The head of the 1 ← 0 band of ³²S¹²⁷I⁺

For the ³Σ⁻ state of ³²S¹²⁷I⁺, with electron spin ignored, let ρ = r/(2.235 Å) > 0 be the scaled bond length and z = 1 − 1/ρ. At rotational quantum number J, in cm⁻¹,

H_J = 0.1321(−d²/dρ² + J(J + 1)/ρ²) + V, V = 411600z² − 564000z³ − 540000z⁴ − 1386000z⁵ + 41000000z⁶.

The constant B = 0.1321 belongs to the reduced mass 25.538 u. V was fitted to B3LYP/def2-TZVPP energies from 2.04 to 2.52 Å (rms error 1 cm⁻¹ about its unrounded minimum) and made to keep a single well outside that range; the rounded numbers define H_J.

Its eigenvalues are E(v, J), v = 0, 1, …. The R branch has lines R(J) = E(1, J + 1) − E(0, J). Find a J at which they stop rising and turn back, and prove it. All claims are about this model, not about experiment.

Bounds, including derived ones, are rounded outwards (lower ones down, upper ones up). Widths come from the rounded bounds, not all of which are printed.

An uncertified grid solution has rotational constants B₀ = 0.1318328 and B₁ = 0.1312955. With m = J + 1 the lines are then near 463.09 + 0.2631283m − 0.0005373m², highest at J ≈ 243.9. The centrifugal term −4Dm³, with D = 0.1321²/411600 = 4.24×10⁻⁸, moves this to 220.6, and the grid's own lines peak at J = 213. A proof needs opposite signs for

R(213) − R(212) = E(1, 214) − E(1, 213) − E(0, 213) + E(0, 212),
R(214) − R(213) = E(1, 215) − E(1, 214) − E(0, 214) + E(0, 213).

Upper bounds alone decide neither. Sharp lower bounds up to v = 1 need a rough one on v = 2. Sturm's theorem gives V ≥ 318000(z + 0.0026)² − 10 on z < 1. This Kratzer potential has the exact levels 318000·1.0026²·(1 − g/n²) − 10, with g = 318000/0.1321 = 2407267.22 and n = v + ½ + √(g + (J + ½)²). Hence E(2, 212) ≥ 6875.2 (n = 1568.521543), E(2, 213) ≥ 6929.4 (n = 1568.657550), E(2, 214) ≥ 6983.9 (n = 1568.794184) and E(2, 215) ≥ 7038.6 (n = 1568.931445).

At J = 214, the 2 functions ρ^(1709.8 + k) exp(−1680ρ), k = 0, 1, have Ritz values θ = 6207.844, 6645.842, rounded up. The residuals (H − θᵢ)φᵢ of the Ritz vectors have the Gram matrix

G ≈ [49.54, −21.67; −21.67, 191.4].

The distances to 6983.9 are d = 776.1, 338.1. Lehmann's lower bounds are the eigenvalues of the matrix form of Temple's formula,

θᵢδᵢⱼ − Gᵢⱼ/√(dᵢdⱼ) ≈ [6207.779, 0.042; 0.042, 6645.276],

namely E(0, 214) ≥ 6207.779 and E(1, 214) ≥ 6645.275.

The table's first two rows take their upper bounds from ρ^1709.8 to ρ^1710.8, times exp(−1680ρ), and each later row adds one power at either end. Widths of enclosures are relative to 2B = 0.2642, the spacing of lines near the band's origin. Bounds that are not printed are kept to 7 decimals. Lehmann's times leave out optimizing the Kratzer potential and the exponents.

lower bounds | width of E(0, 214) | width of E(1, 214) | R(213) − R(212) | R(214) − R(213) | time
Kratzer | 8580% | 23100% | [−84, 84] | [−84, 84] | 200 ms
Lehmann, 2 functions | 25% | 215% | [−0.7, 0.7] | [−0.7, 0.7] | 20 ms
Lehmann, 4 functions | 0.096% | 205% | [−0.6, 0.6] | [−0.6, 0.6] | 20 ms
Lehmann, 6 functions | 0.0095% | 0.17% | [0.00060, 0.00156] | [−0.00081, 0.00010] | 30 ms
Lehmann, 8 functions | 3.8×10⁻⁵% | 0.0030% | [0.001061, 0.001077] | [−0.000370, −0.000351] | 30 ms
Lehmann, 10 functions | 3.8×10⁻⁵% | 7.6×10⁻⁵% | [0.0010694, 0.0010700] | [−0.0003603, −0.0003597] | 40 ms

Both signs are first decided with 8 functions. The last row gives

J | E(0, J) | E(1, J + 1) | R(J)
212 | [6098.5622894, 6098.5622895] | [6591.1947909, 6591.1947911] | [492.6325014, 492.6325017]
213 | [6153.0641937, 6153.0641938] | [6645.6977649, 6645.6977651] | [492.6335711, 492.6335714]
214 | [6207.8061235, 6207.8061236] | [6700.4393347, 6700.4393349] | [492.6332111, 492.6332114]

So the R branch of ³²S¹²⁷I⁺ turns back at J = 213, about 29.5 cm⁻¹ above the band's origin. The rigid estimate 243.9 is 31 lines too late, and the corrected one, 220.6, is 8 lines too late.

Gaps and ratios use the printed bounds unless stated. Intermediate decimals and uncertified values are each rounded from full precision.